Josephson array with an opposing second harmonic on the face-centred cubic lattice: moment bootstrap

On the infinite face-centred cubic lattice, each site has a phase θ and an integer charge n = −i∂/∂θ. A site has 12 neighbours. With θ_ij = θ_i − θ_j,
H = ½ Σ n_i² − (1/8) Σ_⟨ij⟩ cos θ_ij + (1/16) Σ_⟨ij⟩ cos 2θ_ij.
Bound the ground-state energy per site, e.

Bounds and proved ranges are rounded outwards (lower ends down, upper ends up). Gaps come from the rounded bounds.

A first lower bound is an uncertainty relation. Let C + iS = (1/8) Σ_j exp i(θ − θ_j) around a site, so that C² + S² ≤ 9/4. For A = n − i(1/2)S, A†A ≥ 0 reads n² ≥ ½C − ¼S². Bounding each cos 2θ_ij by ±1, a site's energy is at least ½n² − ½C − 3/8 ≥ (1/8)C² − ¼C − 21/32, so e ≥ −25/32.

Trial states give the upper bounds −0.1731 from a mean-field product with |⟨exp iθ⟩| = 0.71; −0.1743 from a product of clusters of 4 sites.

The bootstrap works with the moments of a large periodic lattice's ground state, which stays a ground state when averaged over the space group, complex conjugation, the global phase and (θ, n) → (−θ, −n). Let 1 be a neighbour of site 0, with a prime for another such neighbour, and average over the choices. Products are Weyl-ordered. Then
e = ½⟨n²⟩ − ¾⟨cos(θ₀ − θ₁)⟩ + (3/8)⟨cos(2θ₀ − 2θ₁)⟩.
Minimizing this under constraints that the ground state obeys gives a lower bound. For any operators O, the matrix ⟨O†O′⟩ is positive (positivity), and ⟨[H, O]⟩ = 0 (stationarity). As no O can lower the energy, the matrix G(O, O′) = ½⟨O†[H, O′] + O′†[H, O]⟩ is positive too (stability). For example,
⟨[H, n₀ exp i(θ₀ − θ₁)]⟩ = −1/16 + (1/16)⟨cos(θ₀ − θ₁)⟩ − (11/16)⟨cos(θ₁ − θ₁′)⟩ − ⟨n₀n₁ cos(θ₀ − θ₁)⟩ + ⟨n₀² cos(θ₀ − θ₁)⟩ + (1/16)⟨cos(2θ₀ − 2θ₁)⟩ − (1/16)⟨cos(3θ₀ − 3θ₁)⟩ + (11/16)⟨cos(θ₀ + θ₁ − 2θ₁′)⟩ + (11/16)⟨cos(2θ₀ − θ₁ − θ₁′)⟩ − (11/16)⟨cos(3θ₀ − θ₁ − 2θ₁′)⟩ = 0
G(n, n) = ¾⟨cos(θ₀ − θ₁)⟩ − (3/2)⟨cos(2θ₀ − 2θ₁)⟩
G(exp(iθ), exp(iθ)) = 1/2
G(n exp(iθ), n exp(iθ)) = 1/8 + (3/2)⟨n²⟩ + ¾⟨cos(θ₀ − θ₁)⟩ − (3/2)⟨cos(2θ₀ − 2θ₁)⟩
G(exp(iθ), n exp(iθ)) = 1/4 + ⟨n²⟩

The first rung is positivity for the operators 1, n₀, and n_j and exp ±iθ_0j for the 12 neighbours j of site 0. Later rungs add stationarity and stability, which grow with the moments in use, and these groups of operators (not counting any that the first rung has):
phases (26 operators): exp iθ, exp 2iθ within one step
doubles (24 operators): exp 2iθ_ij on bonds at site 0
kicks (74 operators): exp iθ_i times 1, n_i, n_j or exp iθ_ij on the same bonds
currents (48 operators): n_i exp ±iθ_ij there
Each dual certificate is checked in interval arithmetic. Its residual is controlled by a priori bounds from ⟨n²⟩ ≤ 2.3, which holds because e is at most the energy of n = 0.

Each row keeps the earlier constraints. Where there was a choice, the first column shows the gap that each candidate would leave, and the best was taken. Gaps to −0.1743 are relative to the best trial state's gain over the state n = 0, which is 0.1743.
gap if added | added | moments | largest matrix | e ≥ | gap | seconds (other candidates excluded)
– | first rung | 14 | 38 | −0.5033 | 189% | 0.02
phases 144%, doubles 49%, kicks 32%, currents 41%, stationarity 189%, stability 189% | kicks | 44 | 74 | −0.2297 | 32% | 0.09
phases 32%, doubles 32%, currents 31%, stationarity 28%, stability 31% | stationarity | 44 | 74 | −0.2238 | 28% | 0.08
phases 28%, doubles 28%, currents 28%, stability 28% | stability | 422 | 74 | −0.2228 | 28% | 1
phases 28%, doubles 23%, currents 24% | doubles | 425 | 74 | −0.2152 | 23% | 1
phases 23%, currents 20% | currents | 495 | 110 | −0.2085 | 20% | 4
– | phases | 495 | 110 | −0.2085 | 20% | 4
The last rung has 34 stationarity equations. Its gap is 24% without doubles, 23% without currents, 23% without stability, 21% without stationarity and still 20% without kicks or without phases.

Some optimal moments of the first and last rungs follow. They are uncertified, and quantities at an optimum use their unrounded values. Extremizing a moment on the last rung, with the energy held below the best trial state's, proves a range for it. A dash marks a first-rung moment that isn't in e, or a range that wasn't calculated.
moment | first rung | last rung | proved range
⟨n²⟩ | 0.08 | 0.33 | 0.22 to 0.47
⟨cos(θ₀ − θ₁)⟩ | 0.34 | 0.53 | 0.39 to 0.58
⟨n₀n₁⟩ | – | −0.03 | −0.08 to 0.05
⟨cos(2θ₀ − 2θ₁)⟩ | −0.767 | 0.058 | –
At the last optimum, G(exp(iθ), n exp(iθ))² ≤ G(exp(iθ), exp(iθ)) G(n exp(iθ), n exp(iθ)) reads 0.578² ≤ 0.500 × 0.924. In all, −0.2085 ≤ e ≤ −0.1743. Fitted to the last rung's moments, the operator A ≈ n₀ − 0.11i Σ_j sin θ_0j + 0.044i Σ_j sin 2θ_0j has ⟨A†A⟩ = 0.000083 before rounding, against 0.33 for its first term alone, so its square is a nearly tight constraint.

With kicks, stationarity, stability, doubles and currents added, at other Josephson couplings:
factor | e ≥ | trial state's e | ⟨n²⟩
1/4 | −0.0066 | −0.0008 | 0.004 to 0.092
1/2 | −0.051 | −0.022 | 0.03 to 0.31
2 | −0.599 | −0.561 | 0.39 to 0.60
4 | −1.449 | −1.403 | 0.53 to 0.75